A four-state model of the dipole moment μ_z of H₂BLi, bounded by hand

H₂BLi is planar (yz), with B–Li in that order along the twofold axis z. It has B–H = 1.22 Å, B–Li = 2.19 Å and ∠HBLi = 125°. Take the Coulomb Hamiltonian Ĥ of 6 electrons (4 more are frozen) in 9 orbitals: 3a₁² 1b₂² 4a₁² of Hartree–Fock (RHF) in cc-pVDZ, and the span of their 6 most occupied MP2 natural virtuals. A is the dipole moment μ_z, Σqz over all charges q, about the centre of nuclear charge (in D).

Keep only the RHF determinant Φ and the normalized parts 4a₁² → 1b₁² of ĤΦ, 4a₁ → 5a₁ of AΦ and 4a₁² → 5a₁² of ĤΦ. In that order, rounding defines a finite model. With rows separated by semicolons, the energy above Φ's, in 0.01 Eh, is
H = [0, 5, 0, 9; 5, 36, 2, 3; 0, 2, 43, 0; 9, 3, 0, 72],
and A = 5.641 + 0.1B, with
B = [0, 0, 37, 0; 0, 12, 0, 0; 37, 0, −24, 37; 0, 0, 37, −48].
Enclose ⟨B⟩ in the lowest eigenvector ψ of H, whose eigenvalue is E₀. Bounds are rounded outwards.

The bounds on s² and 2sΔ, and the second proof's energy U, are rounded up before they are used. Widths and the percentage come from the printed numbers.

Without its first row and column, H has Gershgorin discs that start at 36 − 2 − 3 = 31, 43 − 2 = 41 and 72 − 3 = 69. By interlacing, its second eigenvalue is at least β = 31. The discs of B give −98 ≤ B ≤ 50. A trial vector with mean energy U and variance σ² is within an angle of ψ whose sine s obeys s² ≤ σ²/(σ² + (β − U)²). If B has mean b and variance Δ² in it, splitting ψ along and across it gives b − 2sΔ − s²(b + 98) ≤ ⟨B⟩ ≤ b + 2sΔ + s²(50 − b).

Φ itself has U = b = 0, σ² = 5² + 9² = 106 and Δ² = 37² = 1369. So s² ≤ 106/(106 + 31²) ≈ 0.0994, 2sΔ ≤ 23.4, and ⟨B⟩ lies in [−34, 29].

First-order perturbation theory gives (1, −5/36, 0/43, −9/72), and 20 times that rounds to v = (20, −3, 0, −2). Then v·v = 413, Hv = (−33, −14, −6, 27) and Bv = (0, −36, 666, 96), so U = −672/413 ≈ −1.62712, σ² = 2050/413 − U² ≈ 2.3162, b = −84/413 ≈ −0.203 and Δ² = 454068/413 − b² ≈ 1099. So s² ≤ 2.3162/(2.3162 + 32.627²) ≈ 0.00218, 2sΔ ≤ 3.10, and ⟨B⟩ lies in [−3.6, 3.1].

Correcting each entry but the first by its residual over H_ii − U gives (20, −3 + 18.9/37.6, 6/44.6, −2 − 23.7/73.6), and 5 times that rounds to v = (100, −12, 1, −12). Then v·v = 10289, Hv = (−168, 34, 19, 0) and Bv = (37, −144, 3232, 613), so U = −17189/10289 ≈ −1.6706191, σ² = 29741/10289 − U² ≈ 0.099595, b = 1304/10289 ≈ 0.127 and Δ² = 10843698/10289 − b² ≈ 1054. So s² ≤ 0.099595/(0.099595 + 32.671²) ≈ 9.33×10⁻⁵, 2sΔ ≤ 0.628, and ⟨B⟩ lies in [−0.6, 0.8].

A second proof needs no gap. If H + λB − L is positive, its mean in ψ gives λ⟨B⟩ ≥ L − E₀ ≥ L − U, with U = −1.6706 from the last v. Each L is just under the lowest eigenvalue of H + λB, found numerically, at the best of 12 round λ of each sign. For λ = 0.01 and L = −1.6761 that matrix is [1.6761, 5, 0.37, 9; 5, 37.7961, 2, 3; 0.37, 2, 44.4361, 0.37; 9, 3, 0.37, 73.1961]. Eliminating from the last row up, exactly but shown rounded, leaves [0.56948, 4.63113, 0.32451; 4.63113, 37.67314, 1.98484; 0.32451, 1.98484, 44.43423], then [0.56711, 4.61663; 4.61663, 37.58448], and finally 0.56711 − 4.61663²/37.58448 ≈ 4×10⁻⁵. All pivots are positive, so ⟨B⟩ ≥ (−1.6761 + 1.6706)/0.01 = −0.55.

For λ = −0.01 and L = −1.6739 that matrix is [1.6739, 5, −0.37, 9; 5, 37.5539, 2, 3; −0.37, 2, 44.9139, −0.37; 9, 3, −0.37, 74.1539]. Eliminating from the last row up, exactly but shown rounded, leaves [0.58158, 4.63589, −0.32509; 4.63589, 37.43253, 2.01497; −0.32509, 2.01497, 44.91205], then [0.57922, 4.65048; 4.65048, 37.34213], and finally 0.57922 − 4.65048²/37.34213 ≈ 7×10⁻⁵. All pivots are positive, so ⟨B⟩ ≤ (−1.6739 + 1.6706)/(−0.01) = 0.33.

The second proof's interval is 1.6 times narrower than the first proof's best. Together they put ⟨B⟩ in [−0.55, 0.33], and this model's ⟨A⟩ in [5.586, 5.674] D. Diagonalization (uncertified) gives E₀ = −1.6726, a second eigenvalue of 35.7 against β = 31, and ⟨B⟩ = −0.111, of whose size the width is 793%. With all ¹A₁ states of these orbitals, ⟨A⟩ would be 5.65; the bounds cover neither the truncation nor the rounding.